A particle in a polyiamond of 35 triangles

·· ▲A ▼B ▲C ▼D ▲E ▼F ▲G ▼H ▲I
▲J ▼K ▲L ▼M ▲N ▼O ▲P ▼Q ▲R ▼S
·· ▲T ▼U ▲V ▼W ▲X ▼Y ▲Z ▼a ··
▲b ▼c ▲d ▼e ▲f ▼g ▲h ▼i ·· ··

These equilateral triangles of side 1 are joined along their common edges. Bound the lowest eigenvalue λ₁ of the continuum −∇² with hard walls. Where is the particle?

Bounds are rounded outwards (lower ones down, upper ones up), and the tabulated levels μ are rounded down. Gaps come from the printed bounds.

The area is 35√3/4, so Faber–Krahn gives λ₁ ≥ 1.198. Along the three lattice directions, chord lengths ℓ are at most (5, 4, 4) in C, D, E, L, M, N, O and P; (4, 4, 4) in U, V, W, X, Y, Z, e, f, g, h and i; (5, 4, 3) in F, G, Q and R. Each chord costs at least π²/ℓ², |∇ψ|² is 2/3 of the three squared derivatives' sum, and no triangle, listed or not, has a smaller Σ1/ℓ² than the first, so λ₁ ≥ (2π²/3)(1/25 + 1/16 + 1/16) ≥ 1.085.

Crouzeix–Raviart functions are linear on each triangle and match only at edge midpoints. Their lowest level μ obeys μu = 16u − 4s, where s sums u over the other edges of an edge's two triangles. By Collatz–Wielandt, the largest s/u for any positive u on the 44 inner edges bounds μ from below:

edge | u | s | s/u ≤
AB | 15 | 22 + 31 = 53 | 3.534
AK | 22 | 15 + 19 + 47 = 81 | 3.682
BC | 31 | 15 + 36 + 61 = 112 | 3.613
CD | 36 | 31 + 61 + 39 = 131 | 3.639
CM | 61 | 31 + 36 + 70 + 86 = 223 | 3.656
DE | 39 | 36 + 37 + 68 = 141 | 3.616
EF | 37 | 39 + 68 + 28 = 135 | 3.649
EO | 68 | 39 + 37 + 90 + 83 = 249 | 3.662
FG | 28 | 37 + 22 + 44 = 103 | 3.679
GH | 22 | 28 + 44 + 9 = 81 | 3.682
GQ | 44 | 28 + 22 + 68 + 44 = 162 | 3.682
HI | 9 | 22 + 9 = 31 | 3.445
IS | 9 | 9 + 22 = 31 | 3.445
JK | 19 | 22 + 47 = 69 | 3.632
KL | 47 | 22 + 19 + 70 + 61 = 172 | 3.660
LM | 70 | 61 + 47 + 61 + 86 = 255 | 3.643
LU | 61 | 47 + 70 + 40 + 66 = 223 | 3.656
MN | 86 | 61 + 70 + 90 + 94 = 315 | 3.663
NO | 90 | 68 + 86 + 94 + 83 = 331 | 3.678
NW | 94 | 86 + 90 + 83 + 87 = 346 | 3.681
OP | 83 | 68 + 90 + 68 + 79 = 305 | 3.675
PQ | 68 | 44 + 83 + 79 + 44 = 250 | 3.677
PY | 79 | 83 + 68 + 79 + 60 = 290 | 3.671
QR | 44 | 44 + 68 + 22 + 27 = 161 | 3.660
RS | 22 | 9 + 44 + 27 = 80 | 3.637
Ra | 27 | 44 + 22 + 32 = 98 | 3.630
TU | 40 | 61 + 18 + 66 = 145 | 3.625
Tc | 18 | 40 + 10 + 16 = 66 | 3.667
UV | 66 | 61 + 40 + 83 + 58 = 242 | 3.667
VW | 83 | 94 + 66 + 58 + 87 = 305 | 3.675
Ve | 58 | 66 + 83 + 30 + 34 = 213 | 3.673
WX | 87 | 94 + 83 + 79 + 64 = 320 | 3.679
XY | 79 | 79 + 87 + 64 + 60 = 290 | 3.671
Xg | 64 | 87 + 79 + 36 + 32 = 234 | 3.657
YZ | 60 | 79 + 79 + 32 + 30 = 220 | 3.667
Za | 32 | 27 + 60 + 30 = 117 | 3.657
Zi | 30 | 60 + 32 + 17 = 109 | 3.634
bc | 10 | 18 + 16 = 34 | 3.400
cd | 16 | 18 + 10 + 30 = 58 | 3.625
de | 30 | 58 + 16 + 34 = 108 | 3.600
ef | 34 | 58 + 30 + 36 = 124 | 3.648
fg | 36 | 64 + 34 + 32 = 130 | 3.612
gh | 32 | 64 + 36 + 17 = 117 | 3.657
hi | 17 | 30 + 32 = 62 | 3.648

So μ ≥ 16 − 4×81/22 = 14/11, from AK, GH and GQ. Liu's bound 1/λ₁ ≤ 1/μ + (0.1893h)² allows for what such functions miss on triangles of side h. With h = 1 it gives λ₁ ≥ 1.217. From above, take a continuous piecewise linear ψ with these values on the lattice with h = 1/2, where dots lie on the wall:

         ·   ·   ·   ·   ·   ·   ·   ·   ·
       ·   3   5   7   8   7   6   4   2   ·
     ·   3   7  11  13  14  12  10   6   2   ·
   ·   2   6  12  16  18  17  14   9   4   ·
 ·   ·   ·   9  15  19  19  17  12   6   ·
       ·   6  12  16  17  16  13   7   ·
     ·   3   7  11  13  13  11   6   ·
   ·   1   3   5   7   7   6   4   ·
 ·   ·   ·   ·   ·   ·   ·   ·   ·

With Σψ² = 5981 and Σψψ′ = 16358 over neighbouring pairs, λ₁ ≤ 32(17943 − 16358)/(17943 + 16358) ≤ 1.479. On finer meshes, the same two methods give:

h | edges | μ | lower | upper | gap/upper | time
1/2 | 193 | 1.392 | 1.374 | 1.468 | 6.4% | 10 ms
1/4 | 806 | 1.4088 | 1.404 | 1.435 | 2.2% | 20 ms
1/8 | 3292 | 1.4149 | 1.413 | 1.425 | 0.84% | 50 ms
1/16 | 13304 | 1.4172 | 1.4169 | 1.4208 | 0.27% | 0.8 s (also bounding λ₂ to λ₅)

Given λ₂ ≥ 3.07 from the last mesh, Lehmann–Goerisch with 1581 quartic functions narrows this to 1.418856 ≤ λ₁ ≤ 1.418870.

From the largest down, the probabilities in the best trial state, and in brackets those of the Crouzeix–Raviart eigenvector at h = 1 (both uncertified), are N 10.3% (10.4%), W 10.0% (10.0%), O 8.8% (8.4%), P 8.3% (7.7%), X 8.1% (7.7%), Y 7.6% (7.0%), M 6.0% (6.6%), V 5.8% (6.1%), Q 4.0% (3.7%), L 3.3% (4.3%), E 3.3% (3.1%), U 3.2% (3.9%) and the other 23 together 21.3% (21.1%).